Boundary terms in a cluster bound for the depleted Kondo model on the chain at n = 1

Spin-½ electrons move on an infinite one-dimensional lattice with sites A and B in each cell. Each site i of kind A also has a localized spin ½, labelled i′. Each cell's bonds, with the far end's cell offset in brackets, are A–B, B–A(1). Each site has two bonds.

  H = −Σ_bonds t T_ij + Σ_sites J_K S_i·S_i′,

with T_ij = Σ_σ (c†_iσ c_jσ + h.c.) and S_i the spin at i. Here t = 1; J_K = 0.5 on A; J_K = 0 on B. There is n = 1 electron per site, and e is the ground-state energy per site.

Take the cluster A0 B0 A1 B1, with sites numbered 1 to 4 in that order. Sites are named by position, so B1 is site B of cell 1. Which equalities between the means of equivalent operators raise its lower bound on e most, starting from equal weights?

Bounds are rounded outwards (lower ones down, upper ones up). Gaps and percentages come from the printed numbers.

Averaging a ground state over the lattice's symmetries keeps its energy and gives equivalent terms equal means. So if a cluster operator h has the same total coefficient, for each type of term, as one cell of H, then 2e = ⟨h⟩, which is at least the lowest level λ of h over all sectors of particle number and Sᶻ. Particle–hole symmetry makes a chemical potential unnecessary. A cluster's means refer to the lowest state of h, or to a mixture if there are several. The cluster has the bonds 12 23 34. Equal weights give
  h = −(2/3)(T_12 + T_23 + T_34) + 0.25(S_1·S_1′ + S_3·S_3′),
and e ≥ −1.4960. The largest sector has 104 states. Some of the means that should agree are (uncertified)
  S_1·S_1′ −0.055, S_3·S_3′ −0.033;
  T_12 1.778, T_23 0.897, T_34 1.780.

Upper bounds come from trial states. Uncorrelated sites, filled at random so as to minimize just the on-site terms, have energy −0.1875. A Fermi sea among frozen local spins (a net spin of 0.25 per site) gives e ≤ −1.2765. Matrix-product states of bond dimension 16, 40 and 100 give e ≤ −1.2777, −1.2813 and −1.2818, the last with Sᶻ = 1/2 per cell. A gap is the distance from a lower bound to −1.2818, relative to the energy −0.1875 + 1.2818 = 1.0943 gained over the uncorrelated sites.

If operators F and G are equivalent in the lattice, a multiple of F − G may be added to h, and the best one forces ⟨F⟩ = ⟨G⟩. We write q_i = n_i − 1, P_ij = c†_i↑ c†_i↓ c_j↓ c_j↑ + h.c., Y_ij = Σ_σ (c†_iσ c_jσ + h.c.)(n_i,−σ − n_j,−σ)² and S_ij = ½ c†_i σ c_j + h.c. (σ being the Pauli matrices). For the five types of operator whose means disagree most, among simple ones on up to three orbitals, imposing just the most violated relation gives
  Y_34 − Y_23, with mean 1.061: e ≥ −1.4236;
  T_34 − T_23, with mean 0.883: e ≥ −1.4239;
  q_3² T_12 − q_1² T_23, with mean 0.444: e ≥ −1.4669;
  q_2² T_34 − q_4² T_23, with mean 0.442: e ≥ −1.4673;
  P_34 − P_23, with mean 0.295: e ≥ −1.4461.
Each step below makes such trials and keeps the best, reoptimizing all coefficients. An arrow is a translation, and ~ another symmetry.
step | F | G | their sites | ⟨F⟩, ⟨G⟩ before | both after | lower bound | its rise as a share of the starting gap
1 | Y_34 | Y_23 | A1 B1 ~ B0 A1 | 1.601, 0.540 | 1.053 | −1.4236 | 34%
2 | q_4² S_3·S_3′ | q_2² S_1·S_1′ | B1 A1 → B0 A0 | 0.001, −0.051 | −0.031 | −1.4208 | 1.3%
3 | S_1′·S_13 | S_3′·S_13 | A0 A1 ~ A1 A0 | 0.033, −0.028 | 0.020 | −1.4206 | 0.1%
4 | T_12 | T_23 | A0 B0 ~ B0 A1 | 1.416, 1.401 | 1.406 | −1.4200 | 0.3%
5 | S_3·S_3′ | S_1·S_1′ | A1 → A0 | −0.032, −0.058 | −0.040 | −1.4191 | 0.4%
6 | S_3′·S_4 | S_2·S_3′ | A1 B1 ~ B0 A1 | 0.029, 0.018 | 0.013 | −1.4188 | 0.1%

Steps 1, 2, 3 and 6 bring in operators that h did not contain. Rounded to three decimals, the final certificate adds to h
  −0.002(Y_34 − Y_23) + 0.005(q_4² S_3·S_3′ − q_2² S_1·S_1′) + 0.044(S_1′·S_13 − S_3′·S_13) + 0.333(T_12 − T_23) + 0.165(S_3·S_3′ − S_1·S_1′) + 0.093(S_3′·S_4 − S_2·S_3′).
With 0, 1, 2, … electrons the lowest levels are about 0.00, −1.38, −2.48, −2.70, −2.838, −2.70, −2.48, −1.38, 0.00. The proved minimum gives e ≥ −2.8376/2 = −1.4188.

Optimizing the weights of H's terms imposes 3 relations and gives −1.4188. Whole families (on any orbitals, primed or not), with X_ij = Σ_σ (c†_iσ c_jσ + h.c.)(n_i,−σ − ½), add next to nothing to that. The trials were of q_i², q_i q_j, S_i·S_j, P_ij, X_ij, Y_ij, q_i² q_j², S_k·S_ij, q_k² T_ij and q_k² S_i·S_j, alone and in combination.

The gap 0.1370 of the best bound splits among the terms of H by the difference of their uncertified means:
term | coefficient per site | mean in the bound | in the best trial state | part of the gap
S_i·S_i′ on A | 0.25 | −0.038 | −0.071 | −0.008
T_ij | −1 | 1.409 | 1.264 | 0.145

Result: −1.4188 ≤ e ≤ −1.2818, a gap of 13%. The lower bound comes from step 6, as worked above.